The transverse-field Ising model on a ring of 5 linked triangles, at Γ = 1.5

With Pauli matrices on 15 sites, H = C − Γ Σ Xᵢ and C = Σ J ZᵢZⱼ over 20 bonds:
J = −1 on the path 1–2–…–15, 1–3, 1–15, 4–6, 7–9, 10–12, 13–15
Bound the lowest energy E₀.

Bounds are rounded outwards (lower ones down, upper ones up), and the values g(b) are rounded down before they are summed. Errors come from the printed bounds.

C is least, −20, in 2 configurations, such as all up. So −20 − 15×1.5 = −42.5 ≤ E₀ ≤ −22.5, the energy with every X = 1. Give each site half of its bonds' energy, of size at most ½Σ|J|. Xᵢ anticommutes with that, so E₀ ≥ −5×√(1.5² + 1²) − 10×√(1.5² + 1.5²) ≥ −30.228.

No off-diagonal element is positive, so E₀ ≥ min Hψ/ψ over configurations, for any ψ > 0 (Barta). Take ψ = r^(C/2) with r = 0.71. If flipping site i raises C by 2bᵢ, then Hψ/ψ = Σ g(bᵢ) with g(b) = −b/2 − 1.5×0.71ᵇ, which is at least −2.037 at b = 3, −1.757 at 2, −1.565 at 1, −1.5 at 0, −1.613 at −1, −1.976 at −2, −2.691 at −3. The worst configuration at each value of C:
C | configurations | down spins of the worst | Hψ/ψ
−20 | 2 | {} | 10g(3) + 5g(2) ≥ −29.155
−16 | 30 | {2} | 8g(3) + 4g(2) + 2g(1) + g(−2) ≥ −28.43
−14 | 100 | {1} | 7g(3) + 4g(2) + 2g(1) + g(0) + g(−3) ≥ −28.608
−12 | 210 | {2,5} | 6g(3) + 3g(2) + 4g(1) + 2g(−2) ≥ −27.705
−10 | 600 | {2,4} | 6g(3) + 3g(2) + 2g(1) + g(0) + g(−1) + g(−2) + g(−3) ≥ −28.403
−8 | 1310 | {1,4} | 5g(3) + 3g(2) + 2g(1) + 2g(0) + g(−1) + 2g(−3) ≥ −28.581
−6 | 2220 | {3,4,5,7} | 4g(3) + 2g(2) + 3g(1) + 3g(0) + g(−1) + 2g(−3) ≥ −27.852
−4 | 3510 | {2,4,7} | 4g(3) + 2g(2) + 2g(1) + 2g(0) + 2g(−1) + g(−2) + 2g(−3) ≥ −28.376
−2 | 4880 | {1,4,7} | 3g(3) + 2g(2) + 2g(1) + 3g(0) + 2g(−1) + 3g(−3) ≥ −28.554
0 | 5642 | {3,5,6,7,8,10} | 2g(3) + g(2) + 4g(1) + 4g(0) + 4g(−3) ≥ −28.855
2 | 5500 | {2,4,7,10} | 2g(3) + g(2) + 2g(1) + 3g(0) + 3g(−1) + g(−2) + 3g(−3) ≥ −28.349
4 | 4470 | {1,4,7,10} | g(3) + g(2) + 2g(1) + 4g(0) + 3g(−1) + 4g(−3) ≥ −28.527
6 | 2840 | {3,5,6,7,8,10,13} | 4g(1) + 5g(0) + g(−1) + 5g(−3) ≥ −28.828
8 | 1210 | {2,4,7,10,13} | 2g(1) + 4g(0) + 4g(−1) + g(−2) + 4g(−3) ≥ −28.322
10 | 244 | {1,4,7,10,13} | 5g(0) + 5g(−1) + 5g(−3) ≥ −29.02
So Barta's bound is E₀ ≥ −29.155.

The eigenvector certifies −27.04491 ≤ E₀ ≤ −27.04490. It has mean X ≈ 0.70, and weight ≈ 0.13 on the 2 minima of C. Optimized Barta and Rayleigh bounds, with sizes counted after symmetry, and errors from that upper end relative to the 4.5449 that it gains below −22.5:
  log ψ ∝ C (1 parameter): −29.118 (46%) and −26.698 (7.6%)
  a weight per bond (3 parameters): −28.696 (36%) and −26.699 (7.6%)
  + ZᵢZⱼ at distance 2 (5 parameters, 0.1 s): −28.048 (22%) and −26.917 (2.8%)
  + all ZᵢZⱼ (14 parameters, 0.1 s): −27.676 (14%) and −27.010 (0.77%)
  + any function of each bᵢ (15 parameters, 0.2 s): −27.398 (7.8%) and −27.023 (0.48%)
Minimizing ⟨H⟩ subject only to ⟨O†O⟩ ≥ 0 needs no enumeration. It gives −27.666 (14%; 44 moments) with O spanned by 1 and single Paulis, −27.666 (14%; 91 moments) with bond ZZ too and −27.156 (2.4%; 574 moments, 0.8 s) with all bond strings.

The two simple lower bounds at other fields, each retuned:
Γ | anticommutation ≥ | r | Barta ≥ | E₀ ≤
0.25 | −20.37 | 0.38 | −20.32 | −20.18
1 | −25.10 | 0.618 | −24.28 | −22.96
3 | −49.36 | 0.839 | −48.28 | −46.90
10 | −151.37 | 0.9501 | −150.93 | −150.51